Weighted cluster bounds for the Hubbard model on the zigzag ladder at n = 8/5

Spin-½ electrons move on an infinite one-dimensional lattice. The bonds are of two types:
  α (first neighbours): j–(j+1), with t = 1
  β (second neighbours): j–(j+2), with t = 0.5
Each site has four bonds.

  H = −Σ_bonds t T_ij + Σ_sites U d_i,

with T_ij = Σ_σ (c†_iσ c_jσ + h.c.), n_i = n_i↑ + n_i↓ and d_i = n_i↑ n_i↓. Here U = 5. There are n = 8/5 electrons per site, and e is the ground-state energy per site. How well do clusters of 2 to 8 sites, and stars, bound e from below?

Bounds are rounded outwards (lower ones down, upper ones up), and levels are rounded down unless marked “about”; a tiny safety margin can shift even round values. Unless stated otherwise, gaps and percentages come from the printed numbers.

Single bonds. Sharing each site's terms equally among its bonds writes H − μ Σ n_i, with μ = 7, as a sum of two-site operators h.
  α, 1 per cell: h = −T_12 + 1.25(d_1 + d_2) − 1.75(n_1 + n_2). Its covalent and even ionic singlets form [[−3.5, −2], [−2, −2.25]]. With N = 0 to 4 electrons the lowest levels are 0, −2.75, −2.875 − 0.125√281 ≥ −4.9704, −5 and −4.5.
  β, 1 per cell: h = −0.5 T_12 + 1.25(d_1 + d_2) − 1.75(n_1 + n_2). Its covalent and even ionic singlets form [[−3.5, −1], [−1, −2.25]]. The levels are 0, −2.25, −2.875 − 0.125√89 ≥ −4.0543, −4.5 and −4.5.
A cell has ⟨Σ n_i⟩ = 1.6, so e ≥ −5 − 4.5 + 7 × 1.6 = 1.7000.

Stars. Give each site its own terms, with μ = 5.6, and half of each of its bonds. Its neighbours then enter through a single orbital 2, with hopping ½√(Σt²).
  Σt² = 2 × 1² + 2 × 0.5², so h = −√0.625 T_12 + 5 d_1 − 5.6 n_1, with lowest levels 0, −5.7095, −7.1258, −5.9 − 0.05√286 ≥ −6.7456 and −6.2 for N = 0 to 4.
So e ≥ −7.1258 + 5.6 × 1.6 = 1.8342.

Upper bounds come from trial states. Uncorrelated sites, filled at random so as to minimize just the on-site terms, have energy 3. A Hartree–Fock state (local spins up to 0.20, a net spin of 0.20 per site) gives e ≤ 2.4661. Matrix-product states of bond dimension 16, 40 and 100 give e ≤ 2.4671, 2.4663 and 2.4661, the last with Sᶻ = 1/5 per cell. A gap is the distance from a lower bound to 2.4661, relative to the energy 3 − 2.4661 = 0.5339 gained over the uncorrelated sites.

Anderson's clusters. Averaging a ground state over the lattice's symmetries keeps its energy and gives equivalent terms equal means. So if a cluster operator h has the same total coefficient, for each type of term, as one cell of H − μ Σ n_i, then e − 1.6μ = ⟨h⟩, which is at least the lowest level λ of h over all sectors of particle number and Sᶻ. Each bound has its own best μ, and a cluster's means refer to a mixture of the lowest states of h with the right density. The table gives the lower bound on e when each total is shared equally, and when the shares are optimized.
row | sites | shape | bonds | largest sector | equal weights | optimized | gap | seconds
(a) | 0 1 2 | triangle | 2α 1β | 9 | 2.3999 | 2.3999 | 12% | <0.1
(b) | 0 1 2 3 | two triangles | 3α 2β | 36 | 2.3481 | 2.3999 | 12% | <0.1
(c) | 0 1 2 3 4 | three triangles | 4α 3β | 100 | 2.3663 | 2.4162 | 9.3% | 0.1
(d) | 0 1 2 3 4 5 | four triangles | 5α 4β | 400 | 2.3881 | 2.4325 | 6.3% | 0.4
(e) | 0 1 2 3 4 5 6 | five triangles | 6α 5β | 1225 | 2.4084 | 2.4444 | 4.1% | 1
(f) | 0 1 2 3 4 5 6 7 | six triangles | 7α 6β | 4900 | 2.4116 | 2.4496 | 3.1% | 9
With equal weights (b), (c) and (d) each lose to some smaller cluster. Optimized, (c) with 5 sites beats every equal-weight row.

Number the sites as listed, from 1. Row (b) has bonds α 12 23 34, β 13 24. Its optimized weights, at μ = 6.5, round to
  h = −0.5(T_12 + T_34)/2 − 0.5 T_23 − 0.5(T_13 + T_24)/2 + 2.63(d_1 + d_4)/2 + 2.37(d_2 + d_3)/2 − 3.12(n_1 + n_4)/2 − 3.38(n_2 + n_3)/2.
With 0, 1, 2, … electrons the lowest levels are about 0.00, −2.47, −4.66, −6.12, −7.24, −7.79, −7.998, −8.003, −8.000. The proved minimum gives e ≥ −8.0031 + 6.5 × 1.6 = 2.3969. A separate certificate, not shown, has less rounded coefficients, and its own minimum over all particle numbers gives 2.3999.

Row (c) has bonds α 12 23 34 45, β 13 24 35. Its optimized weights, at μ = 6.07, round to
  h = −0.32(T_12 + T_45)/2 − 0.68(T_23 + T_34)/2 − 0.25(T_13 + T_35)/2 − 0.25 T_24 + 1.43(d_1 + d_5)/2 + 3.07(d_2 + d_4)/2 + 0.5 d_3 − 1.55(n_1 + n_5)/2 − 3.61(n_2 + n_4)/2 − 0.91 n_3.
The levels are about 0.00, −2.26, −4.21, −5.29, −6.15, −6.76, −7.18, −7.281, −7.297, −7.261, −7.14. The proved minimum gives e ≥ −7.2970 + 6.07 × 1.6 = 2.4150. A separate certificate with less rounded coefficients gives 2.4162.

Row (d) has bonds α 12 23 34 45 56, β 13 24 35 46. Its optimized weights, at μ = 6.01, round to
  h = −0.2(T_12 + T_56)/2 − 0.5(T_23 + T_45)/2 − 0.3 T_34 − 0.19(T_13 + T_46)/2 − 0.31(T_24 + T_35)/2 + 1.22(d_1 + d_6)/2 + 1.86(d_2 + d_5)/2 + 1.92(d_3 + d_4)/2 − 1.27(n_1 + n_6)/2 − 2.2(n_2 + n_5)/2 − 2.54(n_3 + n_4)/2.
The levels are about 0.00, −1.82, −3.44, −4.51, −5.43, −6.03, −6.61, −6.99, −7.171, −7.183, −7.184, −7.11, −7.02. The proved minimum gives e ≥ −7.1839 + 6.01 × 1.6 = 2.4321. A separate certificate with less rounded coefficients gives 2.4325.

Row (e) has bonds α 12 23 34 45 56 67, β 13 24 35 46 57. In its certificate, at μ = 6.05, h is the sum over rows of the coefficient times the average of the operators.
operators | equal share | mean at equal shares (uncertified) | optimized coefficient, rounded
T_ij on α bonds, total −1:
  T_12, T_67 | 1/3 | 0.60 | −0.15
  T_23, T_56 | 1/3 | 0.24 | −0.38
  T_34, T_45 | 1/3 | 0.41 | −0.47
T_ij on β bonds, total −0.5:
  T_13, T_57 | 2/5 | 0.19 | −0.14
  T_24, T_46 | 2/5 | 0.54 | −0.23
  T_35 | 1/5 | 0.42 | −0.13
d_i, total 5:
  d_1, d_7 | 2/7 | 0.70 | 0.85
  d_2, d_6 | 2/7 | 0.56 | 1.44
  d_3, d_5 | 2/7 | 0.60 | 1.4
  d_4 | 1/7 | 0.50 | 1.31
n_i, total −6.05:
  n_1, n_7 | 2/7 | 1.70 | −0.92
  n_2, n_6 | 2/7 | 1.55 | −1.69
  n_3, n_5 | 2/7 | 1.60 | −1.87
  n_4 | 1/7 | 1.49 | −1.57
The levels are about 0.00, −1.79, −3.22, −4.20, −5.07, −5.75, −6.23, −6.64, −6.98, −7.17, −7.235, −7.237, −7.235, −7.18, −7.10. The proved minimum gives e ≥ −7.2368 + 6.05 × 1.6 = 2.4432. A separate certificate with less rounded coefficients gives 2.4444. Equal weights let ⟨T_12⟩ exceed ⟨T_23⟩ by 0.36, and the optimum brings both to about 0.42.

Reweighting (e) gains 0.0360, or 62% of its gap at equal weights. By the unrounded bounds of separate runs, reweighting only T_ij gives 35% of that gain, only n_i gives 18% and only d_i gives 17%. Reweighting all but T_ij gives 24%, all but n_i gives 95% and all but d_i gives 97%.

The gap 0.0217 of (e) splits among the terms of H by the difference of their uncertified means:
term | coefficient per site | mean in the bound | in the best trial state | part of the gap
T_ij on α bonds | −1 | 0.41952 | 0.46254 | −0.043
T_ij on β bonds | −0.5 | 0.28666 | 0.14290 | 0.072
d_i | 5 | 0.60146 | 0.60000 | −0.007

Result: 2.4496 ≤ e ≤ 2.4661, a gap of 3.1%. The lower bound comes from row (f), by a separate certificate that is not shown.